Frustrating spins 1/2 on a polyhedron of 4 triangles and 8 quadrilaterals

All 12 sites have spin s = 1/2. H = Σ J Sᵢ·Sⱼ over 22 bonds:
J = 1 on the path 4–5–…–12, 1–2, 1–7, 1–11, 2–3, 2–4, 2–12, 3–5, 4–7, 5–12, 6–9, 8–11, 9–12
J = x on 3–4, 8–10
As x rises from 0, bound the first point x* at which the ground state's total spin changes.

Bounds are rounded outwards (lower ones down, upper ones up), and the intercepts and slopes of the states' lines are rounded up. Percentages come from the printed bounds.

Write H = A + xB. For x ≤ 0, Lieb–Mattis applies to the sublattices {1,3,4,6,8,10,12} and {2,5,7,9,11}, of spins 7×1/2 = 7/2 and 5×1/2 = 5/2, so S = 1. Let E be the lowest energy with S = 1, and F that of the other 6 sectors. Certified diagonalization (<0.1 s) gives, at x = 0:
S | multiplets | energy ≥ | slope ⟨B⟩ ≤
0 | 132 | −6.421 | 0.307
1 | 297 | −7.181 | 0.476
2 | 275 | −5.913 | 0.473
3 | 154 | −4.054 | 0.469
4 | 54 | −1.600 | 0.470
The 2 sectors left out have energy ≥ 1.448.

Split B into solvable pieces:
  S₃·S₄ ≥ −(1/2)×(1/2 + 1) = −0.75; likewise S₈·S₁₀
So B ≥ −2×0.75 = −1.5. By Weyl, F ≥ −6.421 − 1.5x while E's state at x = 0 gives E ≤ −7.18 + 0.476x, so x* ≥ 0.759/1.976 ≥ 0.384.

E and F are concave, so they lie above their chords and below their states' lines ⟨A⟩ + x⟨B⟩. The spin holds while one of E's lines is under F's chords, and has changed once one of F's lines is under E's chords. A coarse scan first finds the spin changed at x = 1.5, so start there.
x = 1.5: E ≥ −6.511 with line −6.925 + 0.277x, and F ≥ −6.718 (S = 0) with line −5.82 − 0.598x.
  −7.18 + 0.476x minus F's chord is −0.759 at 0 and 0.252 at 1.5, so x* ≥ 1.5×0.759/1.011 ≥ 1.12.
  −5.82 − 0.598x minus E's chord is 1.361 at 0 and −0.206 at 1.5, so x* ≤ 1.5×1.361/1.567 ≤ 1.31.
x = 1.2: E ≥ −6.629 with line −7.145 + 0.431x, and F ≥ −6.544 (S = 0) with line −5.869 − 0.561x.
  [0, 1.2] is safe: at worst, at 1.2, −6.627 < −6.544.
  −7.145 + 0.431x minus F's chord is −0.0838 at 1.2 and 0.2195 at 1.5, so x* ≥ 1.2 + 0.3×0.0838/0.3033 ≥ 1.2828.
  −5.869 − 0.561x minus E's chord is 0.0868 at 1.2 and −0.1995 at 1.5, so x* ≤ 1.2 + 0.3×0.0868/0.2863 ≤ 1.2910.
x = 1.295: E ≥ −6.5885 with line −7.1297 + 0.418x, and F ≥ −6.5974 (S = 0) with line −5.8563 − 0.5722x.
  −7.1297 + 0.418x minus F's chord is −0.0841 at 1.2 and 0.00901 at 1.295, so x* ≥ 1.2 + 0.095×0.0841/0.09311 ≥ 1.2858.
  −5.8563 − 0.5722x minus E's chord is 0.08606 at 1.2 and −0.008799 at 1.295, so x* ≤ 1.2 + 0.095×0.08606/0.094859 ≤ 1.2862.

So 1.2858 ≤ x* ≤ 1.2862. The width is 0.031% of the lower end, and Weyl's bound reached 30% of that end. To first order in x, S = 0 would cross at (−6.421 + 7.181)/(0.476 − 0.307) ≈ 4.50. Classical spins start to cant near 1.09. Further diagonalization finds a ground state with S = 0 at x = 1.29, 1.5 and 2; S = 1 at x = 3, 5 and 10.